Bounds from concavity in the t–Jz model on the ladder with decorated rungs at n = 1/3

Spin-½ electrons move on an infinite one-dimensional lattice with sites A, B and C in each cell, and the operators c are projected so that no site is doubly occupied. Each cell's bonds, with the far end's cell offset in brackets, are of two types:
  α (legs): A–A(1), C–C(1), with t = 1, Jz = 0.3
  β (rungs): A–B, B–C, with t = 0.5, Jz = 0.07
Coordination numbers are 3 for A and C, and 2 for B.

  H = Σ_bonds [−t T_ij + Jz(Sᶻ_i Sᶻ_j − (1/4) n_i n_j)],

with T_ij = Σ_σ (c†_iσ c_jσ + h.c.), n_i = n_i↑ + n_i↓ and S_i the spin at i. There are n = 1/3 electrons per site, or 1 per cell, with any magnetization, and e is the ground-state energy per site. Let x = 0.5 be the hopping on the β bonds. What do energy bounds at other values of x prove about w = ⟨∂H/∂x⟩ per site, in any ground state at x = 0.5?

Bounds on e and w are rounded outwards (lower ones down, upper ones up). Gaps come from the printed numbers.

Here w = −(2/3)⟨T_ij on β bonds⟩, averaged over equivalent terms. The ground state at x = 0.5 is a trial state at any other x, so e(x) ≤ e(0.5) + (x − 0.5)w. A lower bound at a larger x therefore limits w from below, and one at a smaller x from above.

Lower bounds come from Anderson's argument. In a symmetry-averaged state equivalent terms have equal means, so one cell of H − μ Σ n_i has the same mean as any cluster operator h with the same total coefficient for each type of term. That mean is at least the lowest level of h over all particle numbers. The equivalent sites are A ~ C. The coefficients are optimized on the sites A0 A1 B1 A2 A3, and then on A0 C0 A1 B1 C1 A2 B2 C2 A3 C3, there with T_ij and S_i·S_j allowed on further pairs, in 9 s a point. Sites are named by position, so B1 is site B of cell 1. Upper bounds are from matrix-product states of bond dimension up to 56. The gap between the two is given relative to the energy that the upper bound gains over uncorrelated sites, filled at random.

At x = 0.5, with sites numbered from 1 as listed, the coefficients on five sites, at μ = −0.98, round to
  h = −0.44 T_12 − 1.11 T_24 − 0.45 T_45 − T_23 + 0.08 Sᶻ_1 Sᶻ_2 + 0.3 Sᶻ_2 Sᶻ_4 + 0.22 Sᶻ_4 Sᶻ_5 + 0.14 Sᶻ_2 Sᶻ_3 + 0.59 n_1 n_2 − 0.43 n_2 n_4 − 0.31 n_4 n_5 − 0.035 n_2 n_3 − 0.06 n_1 + 0.91 n_2 + 0.76 n_4 + 0.35 n_5 + 0.98 n_3.
With 0, 1, 2, … electrons the lowest levels are about 0.00, −0.802, −0.797, −0.47, 0.30, 2.57. The proved minimum gives e ≥ [−0.8016 − 0.98]/3 ≥ −0.594. A separate certificate, not shown, has less rounded coefficients, and its own minimum over all particle numbers gives −0.593.

At x = 1, the coefficients on five sites, at μ = −1.48, round to
  h = −0.6 T_12 − 1.05 T_24 − 0.35 T_45 − 2 T_23 + 0.08 Sᶻ_1 Sᶻ_2 + 0.3 Sᶻ_2 Sᶻ_4 + 0.22 Sᶻ_4 Sᶻ_5 + 0.14 Sᶻ_2 Sᶻ_3 + 0.37 n_1 n_2 − 0.25 n_2 n_4 − 0.27 n_4 n_5 − 0.035 n_2 n_3 + 0.02 n_1 + 2.03 n_2 + 0.62 n_4 + 0.29 n_5 + 1.48 n_3.
The levels are about 0.00, −0.871, −0.868, −0.60, 0.13, 4.07. The proved minimum gives e ≥ [−0.8711 − 1.48]/3 ≥ −0.784.

The table's other lower bounds, including all those on 10 sites, come from separate certificates that are not shown. Unless stated otherwise, what follows uses the better lower bound in each row.
x | lower bound, 5 sites | lower bound, 10 sites | upper bound | uncorrelated sites | gap
0 | −0.485 | −0.485 | – | – | –
0.125 | −0.495 | −0.490 | – | – | –
0.25 | −0.520 | −0.504 | −0.460 | −0.007 | 9.7%
0.375 | −0.554 | −0.524 | – | – | –
0.5 | −0.593 | −0.549 | −0.507 | −0.007 | 8.4%
0.75 | −0.684 | −0.611 | – | – | –
1 | −0.784 | −0.683 | −0.643 | −0.007 | 6.3%
1.5 | −0.998 | −0.860 | – | – | –
2 | −1.222 | −1.061 | – | – | –

The chords from x = 0.5 are:
  to 0: w ≤ (−0.507 + 0.485)/0.5 ≤ −0.044
  to 0.125: w ≤ (−0.507 + 0.490)/0.375 ≤ −0.045
  to 0.25: w ≤ (−0.507 + 0.504)/0.25 ≤ −0.012
  to 0.375: w ≤ (−0.507 + 0.524)/0.125 ≤ 0.136
  to 0.75: w ≥ (−0.611 + 0.507)/0.25 ≥ −0.416
  to 1: w ≥ (−0.683 + 0.507)/0.5 ≥ −0.352
  to 1.5: w ≥ (−0.860 + 0.507) ≥ −0.353
  to 2: w ≥ (−1.061 + 0.507)/1.5 ≥ −0.370
So −0.352 ≤ w ≤ −0.045, from x = 1 and 0.125. The trial state has −0.221 (uncertified). With five sites the range is −0.477 to −0.044. The short chord to 0.75 is not the best, and over so small a step the gap 0.042 amounts to 0.17 in w.

At x = 0.25 the best chords go to 1 and 0: w ≥ (−0.683 + 0.460)/0.75 ≥ −0.298 and w ≤ (−0.460 + 0.485)/0.25 ≤ 0.100, against −0.148 in the trial state.
At x = 1 the best chords go to 2 and 0.375: w ≥ (−1.061 + 0.643) ≥ −0.418 and w ≤ (−0.643 + 0.524)/0.625 ≤ −0.190, against −0.339 in the trial state.
These two ranges overlap, so they do not prove that w changes at all. Concavity also fills in the table: e(0.625) is at least the average of −0.549 and −0.611, so at least −0.580, and at most −0.507 + 0.125 × (−0.045) ≤ −0.512.